A one-dimensional cluster A₂B₂C with contact forces

The real line holds two bosons A of mass 1, two bosons B of mass 1 and one particle C of mass 1. H = Σpᵢ²/2mᵢ + Σgᵢⱼδ(xᵢ − xⱼ) over ten pairs (ħ = 1), where g(AA) = 1, g(AB) = −1, g(AC) = −2, g(BB) = 1 and g(BC) = −3. Is A₂B₂C stable, and where is the bottom E of its spectrum?

Decimal bounds, including those on the margin of stability, are rounded outwards (lower ones down, upper ones up). Percentages come from the printed bounds.

A pair of reduced mass μ has the cusp exp(−κ|x|), with κ = −μg: κ(AA) = −1 × 1/2 = −1/2, κ(AB) = 1 × 1/2 = 1/2, κ(AC) = 2 × 1/2 = 1, κ(BB) = −1 × 1/2 = −1/2 and κ(BC) = 3 × 1/2 = 3/2. So AB is bound at −½ × 1/2 × 1 = −1/4, AC is bound at −½ × 1 × 2 = −1 and BC is bound at −½ × 3/2 × 3 = −9/4.

Hall–Post: the internal kinetic energy is the sum of the pairs' relative ones with weights (mᵢ + mⱼ)/5, and each weight divides that pair's energy. Dropping the AA and BB repulsion leaves E ≥ −4 × (1/4)/(2/5) − 2 × 1/(2/5) − 2 × (9/4)/(2/5) = −75/4 = −18.7500.

Barta: E is at least the least Hψ/ψ of any positive ψ. The product ψ of the ten cusps cancels every δ, and decays in each gap at the rate a = Σκ of the pairs spanning it. With vᵢ = −∂ᵢ ln ψ/mᵢ, the 16 orderings up to reflection have
ordering | a | v | Hψ/ψ = −Σ½mv² | probability, rounded to sum to 1
AABBC | 3/2, 4, 4, 5 | −3/2, −5/2, 0, −1, 5 | −69/4 | 0.0241
AABCB | 3/2, 4, 4, 2 | −3/2, −5/2, 0, 2, 2 | −33/4 | 0.0603
AACBB | 3/2, 4, 5, 2 | −3/2, −5/2, −1, 3, 2 | −45/4 | 0.0482
ABABC | 3/2, 5/2, 4, 5 | −3/2, −1, −3/2, −1, 5 | −63/4 | 0.0386
ABACB | 3/2, 5/2, 4, 2 | −3/2, −1, −3/2, 2, 2 | −27/4 | 0.0965
ABBAC | 3/2, 5/2, 9/2, 5 | −3/2, −1, −2, −1/2, 5 | −65/4 | 0.0343
ABBCA | 3/2, 5/2, 9/2, 3/2 | −3/2, −1, −2, 3, 3/2 | −37/4 | 0.1143
ABCAB | 3/2, 5/2, 5/2, 2 | −3/2, −1, 0, 1/2, 2 | −15/4 | 0.1544
ABCBA | 3/2, 5/2, 5/2, 3/2 | −3/2, −1, 0, 1, 3/2 | −13/4 | 0.1029
ACABB | 3/2, 9/2, 5, 2 | −3/2, −3, −1/2, 3, 2 | −49/4 | 0.0429
ACBAB | 3/2, 9/2, 5/2, 2 | −3/2, −3, 2, 1/2, 2 | −39/4 | 0.0857
BAABC | 2, 5/2, 4, 5 | −2, −1/2, −3/2, −1, 5 | −65/4 | 0.0289
BAACB | 2, 5/2, 4, 2 | −2, −1/2, −3/2, 2, 2 | −29/4 | 0.0724
BABAC | 2, 5/2, 9/2, 5 | −2, −1/2, −2, −1/2, 5 | −67/4 | 0.0257
BACAB | 2, 5/2, 5/2, 2 | −2, −1/2, 0, 1/2, 2 | −17/4 | 0.0579
BBAAC | 2, 5, 9/2, 5 | −2, −3, 1/2, −1/2, 5 | −77/4 | 0.0129
The least value, in BBAAC, proves E ≥ −77/4 = −19.2500. The probabilities go as 1/Πa, halved for ABCBA and BACAB with no separate mirror image, and averaging with their unrounded values gives E ≤ −8.5240.

The v need not be a gradient. Squaring ∂ᵢ + mᵢvᵢ proves E ≥ −max Σ½mv² whenever the separation speeds of two neighbours, before and after their exchange, add up to at least −2g: −2 for AA, 2 for AB, 4 for AC, −2 for BB and 6 for BC. The optimum rounds to this, with v reversed and negated in mirror images.
ordering | v | Σ½mv²
AABBC | −0.9, −1.9, 0.04, −0.96, 3.73 | 9.62805
AABCB | −1.38, −2.38, −0.75, 1.61, 2.92 | 9.6249
AACBB | −1.37, −2.37, −0.84, 2.8, 1.8 | 9.6397
ABABC | −1.5, −0.97, −0.91, −0.48, 3.88 | 9.6519
ABACB | −1.85, −1.56, −1.19, 1.49, 3.13 | 9.6446
ABBAC | −1.51, −0.6, −1.6, −0.03, 3.75 | 9.63175
ABBCA | −1.89, −0.91, −1.91, 2.25, 2.47 | 9.60585
ABCAB | −2.32, −2.01, 0.12, 1.44, 2.78 | 9.61945
ABCBA | −2.5, −1.84, 0, 1.84, 2.5 | 9.6356
ACABB | −2.13, −2.29, 0.18, 2.61, 1.61 | 9.6088
ACBAB | −2.4, −2.34, 1.53, 1.1, 2.12 | 9.64045
BAABC | −1.77, −0.3, −1.3, −0.37, 3.76 | 9.5937
BAACB | −2.27, −0.56, −1.56, 1.26, 3.13 | 9.6423
BABAC | −1.75, −0.66, −1.23, −0.16, 3.78 | 9.6625
BACAB | −2.87, −1.18, 0, 1.18, 2.87 | 9.6293
BBAAC | −1.17, −2.17, 0.4, −0.6, 3.56 | 9.6357
In ABBCA, for instance, AB has 0.98 + 1.02 = 2 with BABCA, BB has 2 × (−1) = −2, BC has 4.16 + 1.84 = 6 with ABCBA and CA has 0.22 + 3.78 = 4 with ABBAC. Hence E ≥ −9.6625.

For an upper bound, let the rate in a gap depend freely on the two groups that it separates: a = 1.9 for A–AB₂C, 2.4 for B–A₂BC, 4.2 for C–A₂B₂, 4 for A₂–B₂C, 3.2 for AB–ABC, 4.5 for AC–AB₂, 4.8 for B₂–A₂C and 4.1 for BC–A₂B.
ordering | probability, rounded to sum to 1 | v | Σ½mv² | contacts Σga
AABBC | 0.0407 | −1.9, −2.1, −0.1, −0.1, 4.2 | 12.84 | 1.9 − 4 + 4.1 − 12.6 = −10.6
AABCB | 0.0712 | −1.9, −2.1, −0.1, 1.7, 2.4 | 8.340 | 1.9 − 4 − 12.3 − 7.2 = −21.6
AACBB | 0.0608 | −1.9, −2.1, −0.8, 2.4, 2.4 | 10.09 | 1.9 − 8 − 14.4 + 2.4 = −18.1
ABABC | 0.0509 | −1.9, −1.3, −0.9, −0.1, 4.2 | 11.88 | −1.9 − 3.2 − 4.1 − 12.6 = −21.8
ABACB | 0.0890 | −1.9, −1.3, −0.9, 1.7, 2.4 | 7.380 | −1.9 − 3.2 − 8.2 − 7.2 = −20.5
ABBAC | 0.0464 | −1.9, −1.3, −1.3, 0.3, 4.2 | 12.36 | −1.9 + 3.2 − 4.5 − 8.4 = −11.6
ABBCA | 0.1025 | −1.9, −1.3, −1.3, 2.6, 1.9 | 8.680 | −1.9 + 3.2 − 13.5 − 3.8 = −16
ABCAB | 0.1141 | −1.9, −1.3, 0, 0.8, 2.4 | 5.850 | −1.9 − 9.6 − 6.4 − 2.4 = −20.3
ABCBA | 0.0720 | −1.9, −1.3, 0, 1.3, 1.9 | 5.300 | −1.9 − 9.6 − 9.6 − 1.9 = −23
ACABB | 0.0541 | −1.9, −2.6, −0.3, 2.4, 2.4 | 10.99 | −3.8 − 9 − 4.8 + 2.4 = −15.2
ACBAB | 0.0811 | −1.9, −2.6, 1.3, 0.8, 2.4 | 9.230 | −3.8 − 13.5 − 3.2 − 2.4 = −22.9
BAABC | 0.0403 | −2.4, −0.8, −0.9, −0.1, 4.2 | 12.43 | −2.4 + 3.2 − 4.1 − 12.6 = −15.9
BAACB | 0.0705 | −2.4, −0.8, −0.9, 1.7, 2.4 | 7.930 | −2.4 + 3.2 − 8.2 − 7.2 = −14.6
BABAC | 0.0367 | −2.4, −0.8, −1.3, 0.3, 4.2 | 12.91 | −2.4 − 3.2 − 4.5 − 8.4 = −18.5
BACAB | 0.0452 | −2.4, −0.8, 0, 0.8, 2.4 | 6.400 | −2.4 − 6.4 − 6.4 − 2.4 = −17.6
BBAAC | 0.0245 | −2.4, −2.4, 0.3, 0.3, 4.2 | 14.67 | 2.4 − 4.8 + 4.5 − 8.4 = −6.3
The unrounded entries give E ≤ −9.1053, and sums of 3, 8 and 24 such functions, with identical particles told apart and then symmetrized, give −9.1487, −9.2484 and −9.2882 (3.2 s).

Against E ≤ −9.2882, relative gaps are 102% for Hall–Post, 107% for Barta and 3.7% for the unrounded v, whose bound is −9.6303 (30 ms). Dropping the AA repulsion lowers that to −10.426. Dropping the BB repulsion lowers that to −10.575. Uncertified, the optimum's multipliers (and the trial state) give probability 0.086 (0.105) to ABCAB, 0.088 (0.093) to ABBCA and 0.079 (0.088) to ABACB, the trial state's three likeliest orderings, while ⟨δ⟩ is 0.65 (0.74) for AA, 1.07 (1.11) for AB, 1.45 (1.38) for AC, 0.79 (0.91) for BB and 1.77 (1.71) for BC.

The same bound on the fragments gives thresholds of at least −7.1759 for A + AB₂C, at least −5.8822 for B + A₂BC, at least −4.5504 for AB + ABC, at least −4.2122 for A₂ + B₂C, at least −2.6945 for BC + A₂B, at least −1.8019 for B₂ + A₂C, at least −1.4445 for AC + AB₂ and at least −0.7871 for C + A₂B₂. So A₂B₂C is stable, by at least 2.1123, or about 23% of |E|.